Weighted clusters for a compass-type model on a 3/8-depleted body-centred cubic lattice, K = (−1, −0.5)

Spins 1/2 with Pauli matrices σ = (X, Y, Z) sit on an infinite body-centred cubic lattice with 3/8 of its sites removed. Its 3D cell has five sites (A1, A2, B, C1, C2), and B(0,0,−1) is B shifted by (0,0,−1) cells. Each cell's twelve bonds form two symmetry classes:
class 1, K₁ = −1: x-bonds A1–B, A1–B(0,0,−1); y-bonds A2–B, A2–B(0,−1,0) (making sheets)
class 2, K₂ = −0.5: x-bonds A2–C1(0,−1,1), A2–C1(1,−1,1), A2–C2, A2–C2(1,0,0); y-bonds A1–C1, A1–C1(1,0,0), A1–C2, A1–C2(1,0,0) (making sheets)
H = Σ K σᵞᵢσᵞⱼ counts each bond once. Here γ is the bond's own axis. Bound the ground-state energy per site, e.

Bounds are rounded outwards (lower ones down, upper ones up). Gaps and percentages come from the printed numbers.

Let k₁, k₂ be the means of ⟨σᵞσᵞ⟩ over each class. Then e = −0.8 k₁ − 0.8 k₂. A symmetry that permutes the bonds' axes permutes X, Y and Z with them, by a rotation that includes time reversal if the permutation is odd. A site's half of its bonds splits by axis into anticommuting sums, with norms (1, 1) at A1, (1, 1) at B and (0.5, 0.5) at C1. Their squares add, so e ≥ −(2/5)√(1² + 1²) − (1/5)√(1² + 1²) − (2/5)√(0.5² + 0.5²) ≥ −1.1314.

Any state bounds e from above. These repeat a unit along the given cell vectors, perhaps with commuting or disjoint gates on top, so that interval arithmetic can evaluate them on the infinite lattice.
optimized unit | repeated by | e ≤
five unentangled spins | (1,0,0) (0,1,0) (0,0,1) | −0.8 + 10⁻⁶
five spins with 12 commuting gates exp(−iθSᶻSᶻ), one a bond, in local axes | (1,0,0) (0,1,0) (0,0,1) | −0.8817
one 15-site cluster | (1,1,−1) (1,0,1) (1,−1,0) | −0.8512
one 15-site cluster joined by three 4-site and one 3-site gate | (1,1,−1) (1,0,1) (1,−1,0) | −0.8804

For Anderson's cluster bound, spread one cell's total couplings, −4 for k₁ and −4 for k₂, over the matching terms in a cluster, to make an operator W. Averaged over its symmetry copies, ⟨W⟩ = 5e in the ground state, so e ≥ λ/5 for its lowest eigenvalue λ. The weights can be tuned, and other terms added with weights that cancel over equivalent places, since neither changes that average. These are six of 50 clusters tried with tuned weights, each the best trade-off of bound and simplicity in its size range, except IV, picked as a weaker contrast:
I, a class-2 square with one of its eleven neighbours: A1, C2, A2, C2(1,0,0), B
II, a class-2 bond with five of its eight neighbours: A2, C1(0,−1,1), A1(0,−1,1), B(0,−1,0), C1(1,−1,1), C2, B
III, A1 with its six neighbours and two further sites: A1, B, B(0,0,−1), A2, A2(0,1,−1), C1, C2, C1(1,0,0), C2(1,0,0)
IV, B with its four neighbours and four further sites: B, A1, A2, A1(0,0,1), A2(0,1,0), C2, C1(0,0,1), C2(1,0,0), C1(1,0,1)
V, A1 with its six neighbours and four further sites: A1, B, B(0,0,−1), A2, A2(0,1,−1), A1(0,0,1), A1(0,0,−1), C1, C2, C1(1,0,0), C2(1,0,0)
VI, a class-1 bond with its eight neighbours and three further sites: A1, B, A2, A2(0,1,0), A1(0,0,1), C2, C2(1,0,0), B(0,0,−1), A2(0,1,−1), C1, C1(1,0,0), C1(0,0,1), C1(1,0,1)

The table has certified lower bounds on e, with the number of free weights in brackets. The gap is from a row's best bound to the best trial state's energy, relative to that energy's magnitude, 0.8817.
cluster | sites | bonds by class | equal weights | tuned weights | added pair terms | added four-site terms | gap | seconds
I | 5 | 2+4 | −1.0194 | none free | none free | none free | 16% | <0.1
II | 7 | 3+5 | −1.0018 | −0.9898 (6) | −0.9877 (33) | not run | 12% | 0.3
III | 9 | 4+8 | −0.9715 | −0.9651 (2) | −0.9575 (9) | not run | 8.6% | 0.3
IV | 9 | 4+8 | −0.9811 | none free | none free | none free | 11% | 0.1
V | 11 | 6+8 | −1.0395 | −0.9637 (3) | −0.9574 (13) | not run | 8.6% | 2
VI | 13 | 6+12 | −0.9641 | −0.9531 (10) | −0.9436 (78) | not run | 7.0% | 54
On VI, tuned weights close 13% of the gap from −0.9641 and added pair terms 12%.

Number the sites of VI from 1 to 13. Each row's terms share its weight evenly.
for | terms | equal weight | mean in a ground state of that W | tuned weight
k₁ | 1–2 | −2/3 | 0.535 | −1.21
k₁ | 1–8 | −2/3 | 0.591 | −0.78
k₁ | 2–3 | −2/3 | 0.576 | −0.73
k₁ | 2–4 | −2/3 | 0.596 | −0.5
k₁ | 2–5 | −2/3 | 0.586 | −0.39
k₁ | 8–9 | −2/3 | 0.653 | −0.39
k₂ | 1–6, 1–7 | −2/3 | 0.561 | −1.1
k₂ | 1–10, 1–11 | −2/3 | 0.565 | −1.02
k₂ | 3–6, 3–7 | −2/3 | 0.659 | −0.8
k₂ | 4–12, 4–13 | −2/3 | 0.635 | −0.28
k₂ | 5–12, 5–13 | −2/3 | 0.641 | −0.22
k₂ | 9–10, 9–11 | −2/3 | 0.632 | −0.58
Equal weights let k₁ be 0.535 on 1–2 but 0.653 on the equivalent 8–9. Tuning gives these two terms the weights −1.2 and −0.39, and both means become 0.585 in a mixture of the tuned W's lowest states. With these rounded weights, interval Cholesky factorization proves W ≥ −4.7652, so e ≥ −0.9531.

The best lower bound is the table's entry for VI with added pair terms, whose certificate isn't printed. So −0.9436 ≤ e ≤ −0.8817, which is 0.0817 to 0.1436 below the unentangled state's −0.8. Diagonalizing 10 sites with periods (1,0,1) (1,−1,0) (0,1,−1) gives an uncertified −0.9430.
uncertified mean | optimum of cluster VI | best trial state | difference × coefficient in e
k₁ | 0.5798 | 0.5598 | 0.0160
k₂ | 0.5996 | 0.5423 | 0.0458
The last column adds up to 0.0618, which differs from cluster VI's gap of 0.0619 owing to rounding.

Retuning cluster V, without added terms, at other values of K₂ gives these bounds, beside its uncertified means:
K₂ | e ≥ | k₁ | k₂
−1.1 | −1.5665 | 0.52 | 0.65
−0.9 | −1.3595 | 0.55 | 0.64
−0.7 | −1.1580 | 0.58 | 0.62
−0.3 | −0.7802 | 0.65 | 0.55
−0.1 | −0.6173 | 0.68 | 0.45
0.3 | −0.7802 | 0.65 | −0.55
Used as a trial state at another K₂, the original ground state has energy e + (1.6 k₂)(K₂ + 0.5), which can't be below that row's bound. Since e ≤ −0.8817, K₂ = −0.1 gives k₂ ≥ (−0.6173 + 0.8817)/0.64 ≥ 0.413 and K₂ = −1.1 gives k₂ ≤ (−1.5665 + 0.8817)/(−0.96) ≤ 0.714.